Density-matrix bounds for H₂NSeH as the N–Se bond stretches, (6e, 6o)

The model geometry is Cs, with these bond lengths in Å: N–Se 1.85; N–H1, N–H2 1.01; Se–H3 1.48. Angles: H1–N–Se 111°, H3–Se–N 96°. Dihedral: H1–N–Se–H3 118°. From there N–Se is set to r = 1.6, 1.85, 2.2, 2.7, 3.1, 3.7 and 4.6 Å, the pieces moving rigidly. At each point H is the Coulomb Hamiltonian of 6 electrons in the 6 natural orbitals of a ¹A′ CASSCF/cc-pVDZ solution, with 19 inner orbitals (14 a′, 5 a″) kept full. This finite model is defined by its integrals in double precision, and its lower bounds say nothing about the continuum.

Orbitals at 1.85 Å (Cs labels; main atomic weights):
1 (a′): σ(N–H); N 2p 56%, H1/H2 1s 32%
2 (a″): σ(N–H); N 2p 60%, H1/H2 1s 39%
3 (a′): σ(N–Se); N 2p 53%, Se 4p 40%
4 (a′): σ*(N–Se); Se 4p 46%, N 2p 26%, non-valence 12%
5 (a′): σ*(N–H); H1/H2 1s 49%, N 2p 21%, non-valence 14%
6 (a″): σ*(N–H); H1/H2 1s 56%, N 2p 33%, non-valence 10%

E(r) is H's lowest singlet eigenvalue, in millihartree (mEh) from −2455.983 hartree. The correlation energy will mean its depth below the restricted Hartree–Fock solution of H that is reached from Φ, the closed-shell determinant of these orbitals with most weight in that state. How do the lower bounds hold up along this path, and do MP2 or coupled cluster fall below them?

Energy bounds are rounded outwards (lower ones down, upper ones up), and MP2, CCSD and CCSD(T) energies towards E. The bounds' gaps, and the percentages that follow, come from the printed numbers.

⟨H⟩ is linear in the one- and two-electron density matrices (the moments), so its minimum under conditions that every state obeys is a lower bound, here certified in interval arithmetic. The minimizing moments are called the optimum. With annihilators a, occupations n = a†a and their total N, ⟨B†B⟩ ≥ 0 for any linear combination B of monomials aa (D), a†a† (Q) or a†a (G). For aaa (T1) or a†aa (T2), the three-electron terms cancel in ⟨B†B + BB†⟩ ≥ 0. The moments are spin-invariant, and obey the sum rules ⟨X(N − 6)⟩ = ⟨XS_z⟩ = 0 for X = 1 or a†a.

Full CI gives the trial state Ψ (¹A′), which is numerically exact, so the gaps below are the lower bounds' own slack.
r | natural occupations | weight of Φ | correlation energy | E ≤
1.6 Å | 1.98 1.98 1.98 0.02 0.02 0.02 | 0.97 | 70.8 | −28.501
1.85 Å | 1.98 1.98 1.97 0.03 0.02 0.02 | 0.96 | 77.2 | −77.005
2.2 Å | 1.98 1.98 1.91 0.09 0.02 0.02 | 0.94 | 91.2 | −55.388
2.7 Å | 1.98 1.98 1.63 0.37 0.02 0.02 | 0.80 | 133 | −15.605
3.1 Å | 1.98 1.98 1.36 0.64 0.02 0.02 | 0.67 | 175 | −4.464
3.7 Å | 1.98 1.98 1.15 0.85 0.02 0.02 | 0.56 | 219 | 0.336
4.6 Å | 1.98 1.98 1.04 0.96 0.02 0.02 | 0.51 | 252 | 2.149

Lower bounds, with each gap as a share of the correlation energy:
r | DQ | DQG | DQG+T1 | DQG+T1+T2
1.6 Å | −318 (409%) | −31.56 (4.3%) | −29.367 (1.2%) | −28.652 (0.21%)
1.85 Å | −386 (400%) | −80.90 (5.0%) | −78.129 (1.5%) | −77.206 (0.26%)
2.2 Å | −367 (342%) | −60.48 (5.6%) | −56.892 (1.6%) | −55.621 (0.26%)
2.7 Å | −299 (213%) | −21.43 (4.4%) | −16.752 (0.86%) | −15.760 (0.12%)
3.1 Å | −290 (163%) | −10.24 (3.3%) | −5.287 (0.47%) | −4.569 (0.060%)
3.7 Å | −292 (133%) | −5.34 (2.6%) | −0.253 (0.27%) | 0.259 (0.035%)
4.6 Å | −298 (119%) | −3.47 (2.2%) | 1.687 (0.18%) | 2.085 (0.025%)
mean seconds | 0.03 | 0.06 | 0.1 | 0.5

Next is the DQG optimum, uncertified. An eigenvalue is the least value of a condition's mean square over B with coefficients of norm 1 (– if above −10⁻⁵).
r | DQG gap | largest difference from Ψ's occupations | T1 eigenvalue | T2 eigenvalue | gap closed by T1
1.6 Å | 3.059 | 0.0019 | −0.0032 | −0.0041 | 72%
1.85 Å | 3.895 | 0.0024 | −0.0035 | −0.0049 | 71%
2.2 Å | 5.092 | 0.0058 | −0.0042 | −0.0067 | 70%
2.7 Å | 5.825 | 0.0040 | −0.0053 | −0.0081 | 80%
3.1 Å | 5.776 | 0.0045 | −0.0055 | −0.010 | 86%
3.7 Å | 5.676 | 0.0044 | −0.0061 | −0.012 | 90%
4.6 Å | 5.619 | 0.0043 | −0.0064 | −0.012 | 92%

At 1.85 Å, Ψ has the leading weights |222000⟩ 0.963, |220200⟩ 0.011, |112011⟩ 0.0065 (digits are occupations of that point's natural orbitals, in order). The DQG optimum violates T2, for example on orbitals 1, 2 [σ(N–H)] and 6 [σ*(N–H)]. Take B₁ = a†₂↓a₆↑a₁↑ and B₂ = a†₁↓a₆↑a₂↑ (braces are anticommutators).
rounded mean of | Ψ | DQG
{B₁†, B₁} = n₁↑(1−n₂↓)n₆↑ + (1−n₁↑)n₂↓(1−n₆↑) = n₂↓ − n₁↑n₂↓ + n₁↑n₆↑ − n₂↓n₆↑ | 0.0107 | 0.0115
{B₂†, B₂} = (1−n₁↓)n₂↑n₆↑ + n₁↓(1−n₂↑)(1−n₆↑) | 0.0014 | −0.0003
{B₁†, B₂} = −[n₆↑ + (1−n₆↑)]a†₁↑a†₁↓a₂↓a₂↑ = −a†₁↑a†₁↓a₂↓a₂↑ | −0.0032 | −0.0036
The last column's −0.0003 for B₂ is already impossible, and the cross term makes it worse. For B = B₁ + 2B₂, ⟨B†B + BB†⟩ = 0.0115 − 4×0.0003 − 4×0.0036 = −0.0041, against 0.0035 in Ψ. Alone, this 2×2 block gives E ≥ −80.79, closing 2.8% of the gap.

That optimum also violates T1, for example on orbitals 2 [σ(N–H)] and 5, 6 [σ*(N–H)]. Take B₁ = a₅↓a₅↑a₂↑ and B₂ = a₆↓a₆↑a₂↑.
rounded mean of | Ψ | DQG
{B₁†, B₁} = n₂↑n₅↑n₅↓ + (1−n₂↑)(1−n₅↑)(1−n₅↓) = 1 − n₂↑ − n₅↑ − n₅↓ + n₂↑n₅↑ + n₂↑n₅↓ + n₅↑n₅↓ | 0.0106 | 0.0109
{B₂†, B₂} = n₂↑n₆↑n₆↓ + (1−n₂↑)(1−n₆↑)(1−n₆↓) | 0.0013 | −0.0001
{B₁†, B₂} = [n₂↑ + (1−n₂↑)]a†₅↑a†₅↓a₆↓a₆↑ = a†₅↑a†₅↓a₆↓a₆↑ | 0.0030 | 0.0036
The last column's −0.0001 for B₂ is already impossible, and the cross term makes it worse. For B = B₁ − 2B₂, ⟨B†B + BB†⟩ = 0.0109 − 4×0.0001 − 4×0.0036 = −0.0039, against 0.0038 in Ψ. Alone, this 2×2 block gives E ≥ −80.82, closing 2.1% of the gap.

At 2.7 Å, where the DQG gap is largest in mEh, Ψ has the leading weights |222000⟩ 0.798, |220200⟩ 0.178, |112011⟩ 0.0065. The DQG optimum violates T2, for example on orbitals 1 [σ(N–H)], 3 [σ(N–Se)], 4 [σ*(N–Se)] and 5 [σ*(N–H)]. Take B₁ = a†₃↓a₄↓a₁↑ and B₂ = a†₃↓a₅↓a₃↑.
rounded mean of | Ψ | DQG
{B₁†, B₁} = n₁↑(1−n₃↓)n₄↓ + (1−n₁↑)n₃↓(1−n₄↓) = n₃↓ − n₁↑n₃↓ + n₁↑n₄↓ − n₃↓n₄↓ | 0.1881 | 0.1869
{B₂†, B₂} = n₃↑(1−n₃↓)n₅↓ + (1−n₃↑)n₃↓(1−n₅↓) | 0.0021 | −0.0001
{B₁†, B₂} = [(1−n₃↓) + n₃↓]a†₁↑a†₄↓a₅↓a₃↑ = a†₁↑a†₄↓a₅↓a₃↑ | 0.0117 | 0.0219
The last column's −0.0001 for B₂ is already impossible, and the cross term makes it worse. For B = B₁ − 6B₂, ⟨B†B + BB†⟩ = 0.1869 − 36×0.0001 − 12×0.0219 = −0.0795, against 0.1233 in Ψ. Alone, this 2×2 block gives E ≥ −21.20, closing 3.9% of the gap.

That optimum also violates T1, for example on orbitals 2 [σ(N–H)] and 5, 6 [σ*(N–H)]. Take B₁ = a₅↓a₅↑a₂↑ and B₂ = a₆↓a₆↑a₂↑.
rounded mean of | Ψ | DQG
{B₁†, B₁} = n₂↑n₅↑n₅↓ + (1−n₂↑)(1−n₅↑)(1−n₅↓) = 1 − n₂↑ − n₅↑ − n₅↓ + n₂↑n₅↑ + n₂↑n₅↓ + n₅↑n₅↓ | 0.0106 | 0.0114
{B₂†, B₂} = n₂↑n₆↑n₆↓ + (1−n₂↑)(1−n₆↑)(1−n₆↓) | 0.0017 | −0.0006
{B₁†, B₂} = [n₂↑ + (1−n₂↑)]a†₅↑a†₅↓a₆↓a₆↑ = a†₅↑a†₅↓a₆↓a₆↑ | 0.0038 | 0.0046
The last column's −0.0006 for B₂ is already impossible, and the cross term makes it worse. For B = B₁ − 2B₂, ⟨B†B + BB†⟩ = 0.0114 − 4×0.0006 − 4×0.0046 = −0.0094, against 0.0022 in Ψ. Alone, this 2×2 block gives E ≥ −21.29, closing 2.4% of the gap.

At 4.6 Å, Ψ has the leading weights |222000⟩ 0.506, |220200⟩ 0.471, |112011⟩ 0.0044. The DQG optimum violates T1, for example on orbitals 1 [σ(N–H)], 3 [σ(N–Se)], 4 [σ*(N–Se)] and 5 [σ*(N–H)]. Take B₁ = a₄↓a₄↑a₁↑ and B₂ = a₅↓a₄↑a₃↑.
rounded mean of | Ψ | DQG
{B₁†, B₁} = n₁↑n₄↑n₄↓ + (1−n₁↑)(1−n₄↑)(1−n₄↓) = 1 − n₁↑ − n₄↑ − n₄↓ + n₁↑n₄↑ + n₁↑n₄↓ + n₄↑n₄↓ | 0.4812 | 0.4815
{B₂†, B₂} = n₃↑n₄↑n₅↓ + (1−n₃↑)(1−n₄↑)(1−n₅↓) | 0.0017 | 0.0002
{B₁†, B₂} = [n₄↑ + (1−n₄↑)]a†₁↑a†₄↓a₅↓a₃↑ = a†₁↑a†₄↓a₅↓a₃↑ | −0.0200 | −0.0372
In the last column the cross term's size exceeds the Cauchy–Schwarz limit √(0.4815×0.0002) = 0.0098. For B = B₁ + 9B₂, ⟨B†B + BB†⟩ = 0.4815 + 81×0.0002 − 18×0.0372 = −0.1719, against 0.2589 in Ψ. Alone, this 2×2 block, the better of two tried, gives E ≥ −2.83, closing 11% of the gap.

MP2, CCSD (iterated from the CISD amplitudes) and CCSD(T) are floating-point values for the same H, on the restricted Hartree–Fock solution that Φ relaxes to. A value below a lower bound is marked with the first rung that shows it. A ? means that the printed bounds do not decide. Unmarked values lie above E.
r | HOMO–LUMO gap (hartree) | MP2 | CCSD | CCSD(T)
1.6 Å | 1.30 | −18.3 | −28.23 | −28.326
1.85 Å | 1.01 | −65.2 | −76.59 | −76.77
2.2 Å | 0.63 | −37.4 | −54.74 | −55.02
2.7 Å | 0.34 | 24.8 | −14.72 | −15.21
3.1 Å | 0.25 | 51.5 | −3.76 | −4.518 ?
3.7 Å | 0.18 | 54.8 | 0.60 | −0.71 < DQG+T1
4.6 Å | 0.13 | 18.4 | 2.009 < DQG+T1+T2 | 0.20 < DQG+T1
CCSD(T) is below this H's exact energy at 3.7 Å and 4.6 Å, at 4.6 Å by at least 2.085 − 0.20 = 1.885 mEh (0.75% of the correlation energy). CCSD is below this H's exact energy at 4.6 Å, by at least 2.085 − 2.009 = 0.076 mEh (0.030% of the correlation energy).

One point's lower bound and another's upper bound enclose E(4.6 Å) − E(1.85 Å), which the trial energies put at 79.154.
conditions | at least | at most | width over that
DQG | −3.47 − (−77.005) = 73.535 | 2.149 − (−80.90) = 83.049 | 12%
DQG+T1 | 1.687 − (−77.005) = 78.692 | 2.149 − (−78.129) = 80.278 | 2.0%
DQG+T1+T2 | 2.085 − (−77.005) = 79.09 | 2.149 − (−77.206) = 79.355 | 0.33%
DQG proves that 1.85 Å is the lowest of these points in this orbital space, whereas DQ cannot rule out 1.6 Å, 2.2 Å, 2.7 Å, 3.1 Å, 3.7 Å or 4.6 Å.